Charge transfer with four strictly correlated electrons on 8 sites of a square lattice

A finite lattice model has four electrons, at most one per site. The sites are A (1,0), B (2,1), C (1,2), D (2,2), E (3,2), F (0,3), G (2,3), H (3,3):

    A
      B
    C D E
  F   G H

The softened Coulomb pair energy 120/√(r² + 1) is rounded to w = 85, 69, 54, 49, 40, 38, 36, 32 at squared distances r² = 1, 2, 4, 5, 8, 9, 10, 13. For 0 ≤ x ≤ 0.9 the mean occupations are ρ = A 0.4, B 0.7, C 0.3, D 0.7, E 0.4, F 0.1 + x, G 1 − x, H 0.4. A plan is a mixture of configurations (lists of occupied sites) with these means, and V(x) is the least mean repulsion of any plan.

The pair energies are
   B  C  D  E  F  G  H
A 69 54 49 40 36 36 32
B    69 85 69 40 54 49
C       85 54 69 69 49
D          85 49 85 69
E             36 69 85
F                54 38
G                   85

Lower bounds. For a potential u on the sites, let c be the least of repulsion minus summed u over the 70 configurations. Averaging over a plan gives V(x) ≥ c + Σ u_i ρ_i(x), a line of slope u_F − u_G. Each u below is optimal at the stated x, and a configuration that attains c is in brackets.
1. At x = 0, u = (11, 83, 69, 121, 69, 0, 97, 60) has c = 378 − 312 = 66 (ABDG) and Σuρ = 316.5 − 97x, so V ≥ 382.5 − 97x.
2. At x = 0.9, u = (0, 58, 62, 78, 25, 0, 39, 2) has c = 351 − 159 = 192 (ABCG) and Σuρ = 163.6 − 39x, so V ≥ 355.6 − 39x.
3. Lines 1 and 2 cross at x ≈ 0.46, where u = (11, 73, 62, 104, 59, 0, 69, 32) has c = 378 − 257 = 121 (ABDG) and Σuρ = 252.3 − 69x, so V ≥ 373.3 − 69x.
4. Lines 1 and 3 cross at x ≈ 0.33, where u = (11, 73, 62, 104, 59, 0, 87, 50) has c = 378 − 275 = 103 (ABDG) and Σuρ = 277.5 − 87x, so V ≥ 380.5 − 87x.
5. Lines 2 and 3 cross at x = 0.59, where u = (11, 73, 62, 89, 44, 0, 54, 17) has c = 351 − 200 = 151 (ABCG) and Σuρ = 214.8 − 54x, so V ≥ 365.8 − 54x.
6. Lines 2 and 5 cross at x = 0.68, where u = (4, 66, 62, 82, 37, 0, 47, 10) has c = 351 − 179 = 172 (ABCG) and Σuρ = 189.6 − 47x, so V ≥ 361.6 − 47x.
7. Lines 2 and 6 cross at x = 0.75, where u = (0, 58, 62, 78, 29, 0, 43, 6) has c = 351 − 163 = 188 (ABCG) and Σuρ = 170.8 − 43x, so V ≥ 358.8 − 43x.

Upper bounds. At both ends, and wherever the highest line changes, a plan attains it:
x = 0: 0.3 ADEG + 0.2 BCGH + 0.2 BDGH + 0.1 ABDG + 0.1 BCEG + 0.1 BDFG costs 0.3·364 + 0.2·375 + 0.2·427 + 0.1·378 + 0.1·384 + 0.1·367 = 382.5.
Lines 1 and 4, x = 2/10 = 0.2: 0.3 ADEG + 0.2 BCGH + 0.2 BDFH + 0.1 ABDG + 0.1 BCEG + 0.1 BDFG costs 0.3·364 + 0.2·375 + 0.2·330 + 0.1·378 + 0.1·384 + 0.1·367 = 363.1.
Lines 4 and 3, x = 7.2/18 = 0.4: 0.4 BDFH + 0.2 ACEG + 0.1 ABDG + 0.1 ADEG + 0.1 BCEG + 0.1 BDFG costs 0.4·330 + 0.2·322 + 0.1·378 + 0.1·364 + 0.1·384 + 0.1·367 = 345.7.
Lines 3 and 5, x = 7.5/15 = 0.5: 0.4 BDFH + 0.2 ACEG + 0.1 ABDG + 0.1 ADEF + 0.1 BCEG + 0.1 BDFG costs 0.4·330 + 0.2·322 + 0.1·378 + 0.1·295 + 0.1·384 + 0.1·367 = 338.8.
Lines 5 and 6, x = 4.2/7 = 0.6: 0.4 BDFH + 0.2 ADEF + 0.1 ABCG + 0.1 ACEG + 0.1 BCEG + 0.1 BDFG costs 0.4·330 + 0.2·295 + 0.1·351 + 0.1·322 + 0.1·384 + 0.1·367 = 333.4.
Lines 6 and 7, x = 2.8/4 = 0.7: 0.4 BDFH + 0.2 ADEF + 0.1 ABCG + 0.1 ACEG + 0.1 BCEF + 0.1 BDFG costs 0.4·330 + 0.2·295 + 0.1·351 + 0.1·322 + 0.1·337 + 0.1·367 = 328.7.
Lines 7 and 2, x = 3.2/4 = 0.8: 0.4 BDFH + 0.2 ADEF + 0.2 BCEF + 0.1 ABCG + 0.1 ADFG costs 0.4·330 + 0.2·295 + 0.2·337 + 0.1·351 + 0.1·309 = 324.4.
x = 0.9: 0.3 BDFH + 0.2 ADEF + 0.2 BCEF + 0.1 ABDF + 0.1 ADFG + 0.1 BCFH costs 0.3·330 + 0.2·295 + 0.2·337 + 0.1·328 + 0.1·309 + 0.1·314 = 320.5.
Mixing neighbouring plans attains it in between, so V is exact throughout. Its greatest sag below its end-to-end chord is 9.26, and relative to that the largest gap was 41% with 2 lines, 15% with 3 or 4, 6.0% with 5 and 2.2% with 6.

At a kink two potentials are optimal, so their difference stops a combination of counts n from fluctuating:
x | slope | in every optimal plan
0.2 | −97 → −87 | 10n(AF) + 3n(C) − 7n(D) = 3, and also n(ACF) = 1
0.4 | −87 → −69 | n(GH) = 1
0.5 | −69 → −54 | n(ABCF) = 2
0.6 | −54 → −47 | n(CF) = 1
0.7 | −47 → −43 | n(CF) − n(BE) = 0
0.8 | −43 → −39 | n(EGH) = 1
For any bias b between −87 and −69, V(x) − bx is least at x = 0.4.